Anticommutation bounds for the Kitaev model on a 2×8 grid

With Pauli matrices X, Y, Z on 16 sites, H is the sum of
−2XᵢXⱼ on i–j = 1–2, 3–11, 4–5, 6–14, 7–15, 9–10, 12–13
−3YᵢYⱼ on i–j = 2–3, 4–12, 5–13, 6–7, 8–16, 10–11, 14–15
−3ZᵢZⱼ on i–j = 1–9, 2–10, 3–4, 5–6, 7–8, 11–12, 13–14, 15–16
Bound its lowest eigenvalue E₀.

Bounds are rounded outwards (lower ones down, upper ones up). Percentages come from the printed bounds.

The 22 terms alone give E₀ ≥ −7×2 − 15×3 = −59. If strings P anticommute in pairs, (Σ cP)² = Σ c². Split H into such groups, and add up their minima:
  −2X₁X₂ − 3Y₂Y₃ − 3Z₂Z₁₀ ≥ −√22
  −2X₃X₁₁ − 3Y₁₀Y₁₁ − 3Z₁₁Z₁₂ ≥ −√22
  −2X₄X₅ − 3Y₄Y₁₂ − 3Z₃Z₄ ≥ −√22
  −2X₆X₁₄ − 3Y₆Y₇ − 3Z₅Z₆ ≥ −√22
  −2X₇X₁₅ − 3Y₁₄Y₁₅ − 3Z₁₅Z₁₆ ≥ −√22
  −2X₉X₁₀ − 3Z₁Z₉ ≥ −√13
  −2X₁₂X₁₃ − 3Y₅Y₁₃ − 3Z₁₃Z₁₄ ≥ −√22
  −3Y₈Y₁₆ − 3Z₇Z₈ ≥ −√18
So E₀ ≥ −6×√22 − √13 − √18 ≥ −35.991.

From above, take a stabilizer state with Z₁Z₉ = Z₂Z₁₀ = Z₃Z₄ = Z₅Z₆ = Z₇Z₈ = Z₁₁Z₁₂ = Z₁₃Z₁₄ = Z₁₅Z₁₆ = +1. The other 14 terms average 0, as each anticommutes with one of these (X₁X₂ with Z₁Z₉, X₃X₁₁ with Z₃Z₄, X₄X₅ with Z₃Z₄, X₆X₁₄ with Z₅Z₆, X₇X₁₅ with Z₇Z₈, X₉X₁₀ with Z₁Z₉, X₁₂X₁₃ with Z₁₁Z₁₂, Y₂Y₃ with Z₂Z₁₀, …). So E₀ ≤ −8×3 = −24.

A Lanczos vector on 65,536 states certifies E₀ ≤ −34.87629. Relative to that upper bound, the groups are 3.2% off and the stabilizer state 31%. A moment bound minimizes ⟨H⟩ requiring only ⟨O†O⟩ ≥ 0, for O in the span of 1 and:
  the 48 single Paulis (15 moments after symmetry): no gain over −59
  the 22 terms, knowing only which anticommute (Lovász): E₀ ≥ −35.957, 3.1% off
  the terms, with their true products (128 moments): E₀ ≥ −35.957, 3.1% off
  + all strings on a site or bond (263 moments, 0.1 s): E₀ ≥ −35.957, 3.1% off
  + products of touching terms (540 moments, 0.3 s): E₀ ≥ −34.894, 0.051% off
  + products of any two terms (2649 moments, 12 s): E₀ ≥ −34.8763, <0.001% off

Uncertified means of each type of term:
term | Lovász | last relaxation | a ground state
XX | 0.440 | 0.462 | 0.462
YY | 0.648 | 0.612 | 0.612
ZZ | 0.675 | 0.648 | 0.648